Certifying the spin gap of a C₁₂H₁₂ non-Kekulé diradical with one pentagon in the Hubbard model

The molecule is C₁₂H₁₂, with the SMILES [CH2]C(=C)C=CC=C1C=CC=C1[CH2]. Its 12 carbons, numbered in that order, have one π orbital each, and the 12 bonds are 1–2–3, 4–5–…–12, 2–4 and 7–11. The Hamiltonian is H = −t Σ hᵢⱼ + U Σ nᵢ↑nᵢ↓, where hᵢⱼ = Σσ (c†ᵢσ cⱼσ + h.c.) hops along a bond. Here t = 1 and U = 1, so energies are in units of t.

For 12 π electrons in this finite lattice model, E(S) is the lowest energy with total spin S. Which spin lies lowest, and by how much?

Bounds are rounded outwards (lower ones down, upper ones up). Gaps and ratios come from the rounded numbers.

The Hückel levels are −2.2585, −1.8903, −1.3220, −1, −0.6837, 0 (twice), 0.3831, 1.1380, 1.6800, 1.8513 and 2.1021, so 12 free electrons leave an open shell, with two in the two orbitals at 0. That level is spanned by |1⟩ − |3⟩ and |1⟩ − |4⟩ + |6⟩ − |8⟩ + |10⟩ − |12⟩. The odd ring on atoms 7, 8, 9, 10 and 11 puts the graph outside Lieb's theorem. The table has the first four of the seven possible spins.

S | multiplets | free electrons | E(S) ≤ (Lanczos vector)
0 | 226,512 | −14.31 | −11.646
1 | 382,239 | −14.31 | −11.702
2 | 196,625 | −13.24 | −10.858
3 | 44,044 | −11.10 | −9.051

The trial states suggest Δ = E(0) − E(1) ≈ 0.056, but a positive lower bound on Δ needs a lower bound on E(0) above −11.702. We minimize ⟨H⟩ over moments for which ⟨A†B⟩ is a positive semidefinite matrix, and verify the dual solution in interval arithmetic. The sector enters as ⟨A†Z⟩ = 0 for Z = Σnᵢ − 12 and the total Sᶻ − S and S⁺, which annihilate a multiplet's top state. Moments are averaged over the symmetry (1↔3). Rung 0 draws A and B from 1, cᵢσ, nᵢ, nᵢ↑nᵢ↓, cᵢ↑cᵢ↓ and the spins Sᵢ, and each later rung adds a family, all together with adjoints, spin-rotated images and i ↔ j.

rung | added | moments | seconds | E(0) ≥ | E(1) ≥ | Δ ≥ | Δ ≤
0 | – | 413 and 758 | 0.8 | −14.258 | −14.258 | −2.556 | 2.612
1 | nᵢ↓cᵢ↑ on the 12 atoms | 580 and 1092 | 1.3 | −12.073 | −11.898 | −0.371 | 0.252
2 | Sᶻᵢcⱼ↑ + S⁻ᵢcⱼ↓ on the 12 bonds | 1190 and 2352 | 8.2 | −11.863 | −11.796 | −0.161 | 0.150
3 | nᵢcⱼ↑ on the 12 bonds | 2149 and 4297 | 41 | −11.850 | −11.783 | −0.148 | 0.137

No rung proves Δ > 0: the last leaves 0.204 between the bounds on E(0), which is 3.6 times the expected gap. The differences of each rung's two lower bounds, −0.175, −0.067 and −0.067 from rung 1 on, are only estimates, and rungs 1, 2 and 3 have the sign opposite to the trial states'.

Fixing Sᶻ = 0 alone could never prove this order, since the triplet has such a component too. At rung 1 the bound with no condition on the spin is −12.073, against −12.073 for S = 0.

Some uncertified moments at rung 3, beside the symmetry-averaged trial states', are:

moment | S = 0, optimum | S = 0, trial | S = 1, optimum | S = 1, trial
⟨Sᶻ₁⟩ | 0.000 | 0.000 | 0.292 | 0.298
⟨Sᶻ₂⟩ | 0.000 | 0.000 | −0.033 | −0.038
⟨Sᶻ₄⟩ | 0.000 | 0.000 | 0.100 | 0.110
⟨Sᶻ₅⟩ | 0.000 | 0.000 | −0.016 | −0.030
⟨Sᶻ₆⟩ | 0.000 | 0.000 | 0.088 | 0.101
⟨Sᶻ₇⟩ | 0.000 | 0.000 | −0.007 | −0.023
⟨Sᶻ₈⟩ | 0.000 | 0.000 | 0.101 | 0.114
⟨Sᶻ₉⟩ | 0.000 | 0.000 | −0.012 | −0.025
⟨h₁₂⟩ | 1.218 | 1.270 | 1.219 | 1.229
⟨h₂₄⟩ | 0.910 | 0.787 | 0.908 | 0.883
⟨h₄₅⟩ | 1.412 | 1.516 | 1.392 | 1.421
⟨h₅₆⟩ | 1.171 | 1.073 | 1.187 | 1.171
⟨h₆₇⟩ | 1.207 | 1.289 | 1.192 | 1.204
⟨h₇₈⟩ | 1.143 | 1.068 | 1.148 | 1.169
⟨h₇,₁₁⟩ | 0.760 | 0.744 | 0.748 | 0.730
⟨h₈₉⟩ | 1.211 | 1.270 | 1.210 | 1.195
electrons per orbital at −1.0000 | 1.968 | 1.976 | 1.962 | 1.974
electrons per orbital at −0.6837 | 1.958 | 1.958 | 1.926 | 1.971
electrons per orbital at 0.0000 | 0.997 | 0.994 | 0.994 | 1.000
electrons per orbital at 0.3831 | 0.065 | 0.061 | 0.102 | 0.039

For other values of U the first rungs give these lower bounds on Δ.

U | E(1) ≤ | E(0) ≤ | difference | rung 1 | rung 2
2 | −9.545 | −9.475 | 0.070 | −0.789 | −0.346
4 | −6.536 | −6.474 | 0.062 | −1.324 | −0.571
8 | −3.738 | −3.700 | 0.038 | −1.354 | −0.532
16 | −1.947 | −1.927 | 0.020 | −0.907 | −0.315